Free energy of the spin-½ Ising ferromagnet in a tilted field on the honeycomb lattice with third neighbours at T = 4

The infinite honeycomb lattice with third neighbours has sites A and B in each cell (x,y). The bonds are A–B, A–B(−1,0), A–B(0,−1), A–B(−1,−1), A–B(−1,1), A–B(1,−1) and their translates, where a bare letter means cell 0. Each site has Pauli matrices X, Y, Z, and H is the sum of −ZᵢZⱼ over bonds and −2 Xᵢ − Zᵢ over sites. Bound f = −T ln tr e^(−H/T) per site.

Bounds are rounded outwards (lower ones down, upper ones up). Gaps and their scale Δ come from the printed numbers, and Δ is rounded up.

Cover the lattice with copies of a tile of N sites. The product of their Gibbs states gives Nf ≤ −T ln tr e^(−H_tile/T) + ⟨cut bonds⟩ (Gibbs–Bogoliubov). For a lower bound, put bonds related by H's symmetries in one class, and divide each coupling in the tile by the share of its class that the tiles keep. H is then the mean of that tiling's symmetric images, and as f is concave in H, Nf is at least the scaled tile's free energy.

The tile 1 = A, 2 = B has these levels.
on ↑↑, ↑↓, ↓↑, ↓↓, [−3, −2, −2, 0; −2, 1, 0, −2; −2, 0, 1, −2; 0, −2, −2, 1] gives −4.806, −0.612, 1, 4.419
With them unrounded, the trace is e^(1.20161) + e^(0.1530) + e^(−1/4) + e^(−1.1046) ≈ 5.6009, and the cut bonds add −0.3792, so f ≤ −3.6354. It lacks a class of bond, and so gives no lower bound.

The tile 1 = B(−1,0), 2 = A, 3 = B(−1,1), 4 = A(0,1), repeated by (1,0) and (0,2), has these levels.
−10.622, −5.866, −2√5 (×2), −3.363, −2.031, 0 (×3), 0.716, 2.061, 3.509, 2√5 (×2), 6.647, 8.949
With them unrounded, the trace is e^(2.66) + e^(1.47) + 2e^(1.12) + e^(0.84) + e^(0.51) + … ≈ 34.462, and the cut bonds add −0.9580, so f ≤ −3.7793. Scaling 1–2, 2–3, 1–4, 3–4 by 3 makes the trace e^(4.29) + e^(2.43) + e^(1.32) + 2e^(1.12) + e^(0.66) + … ≈ 101.49, so f ≥ −4.6200.

These are the bounds from the most compact tiles found, with times that leave out that search.
N | bonds kept | f ≥ | f ≤ | time
2 | 1 of 6 | – | −3.6354 | 0.01 s
4 | 4 of 12 | −4.6200 | −3.7793 | 0.01 s
6 | 9 of 18 | −4.5266 | −3.9661 | 0.01 s
10 | 17 of 30 | −4.5045 | −4.0566 | 2 s

Now order the sites by y, then x, then letter. Give each a shield, a few earlier sites, and let h be its bonds to earlier sites plus its field. By strong subadditivity, f is at least the mean over sites of ⟨h⟩ − T[S(site and shield) − S(shield)]. Each term alone is at least −T ln λmax(R), where R is e^(−h/T) traced over the site.
A has the earlier neighbours B(−1,0), B(1,−1), B(0,−1), B(−1,−1), and R has eigenvalues 2.321 (×10), 2.869 (×5), 4.103.
B has the earlier neighbours A, A(1,−1), and R has eigenvalues 2.321 (×3), 2.869. Its shield then grows by B(−1,0), B(2,−1).
So −2 ln(4.103 × 2.869) gives f ≥ −4.94. The Markov entropy decomposition instead minimizes that mean over density matrices that agree wherever their images under H's symmetries overlap, with shields grown to k sites. Its gap to the best tiling's f ≤ −4.0566 is given relative to Δ = 1.68, the most that the best lower bound lets f lie below −T ln 2.
k | unknown averages | f ≥ | gap/Δ | time
2 | 416 | −4.5360 | 29% | 2 s
3 | 489 | −4.4501 | 23% | 1 s
4 | 868 | −4.4492 | 23% | 5 s

These are some uncertified averages in the density matrices that attain those bounds, with a dash where none of them holds the sites.
average | k = 2 | k = 3 | k = 4
⟨ZZ⟩ on A, B | 0.715 | 0.738 | 0.738
⟨ZZ⟩ on A, B(−1,−1) | 0.715 | 0.752 | 0.754
⟨X⟩ on A | 0.282 | 0.289 | 0.288
⟨Z⟩ on A | 0.712 | 0.827 | 0.828
⟨ZZ⟩ on B(−1,0), B(1,−1) | 0.919 | 0.791 | 0.751
⟨ZZ⟩ on B(−1,0), B(0,−1) | 0.920 | 0.749 | 0.749
⟨ZZ⟩ on B(1,−1), B(−1,−1) | 0.919 | 0.892 | 0.916
⟨ZZ⟩ on A(1,−1), B(−1,0) | – | 0.910 | 0.907

With translations as the only lattice symmetry, k = 2 gives −4.5766. For comparison, the high-temperature series −T ln 2 − 4T⁻¹ − 3T⁻² − (79/6)T⁻³ is no bound. It is set beside the bounds on f here.
T | k = 2 ≥ | tiles ≤ | series
16 | −11.535 | −11.314 | −11.355
8 | −6.435 | −6.040 | −6.118
4 | −4.536 | −4.056 | −4.166
2 | −4.289 | −4.094 | −5.782
1 | −4.286 | −4.163 | −20.860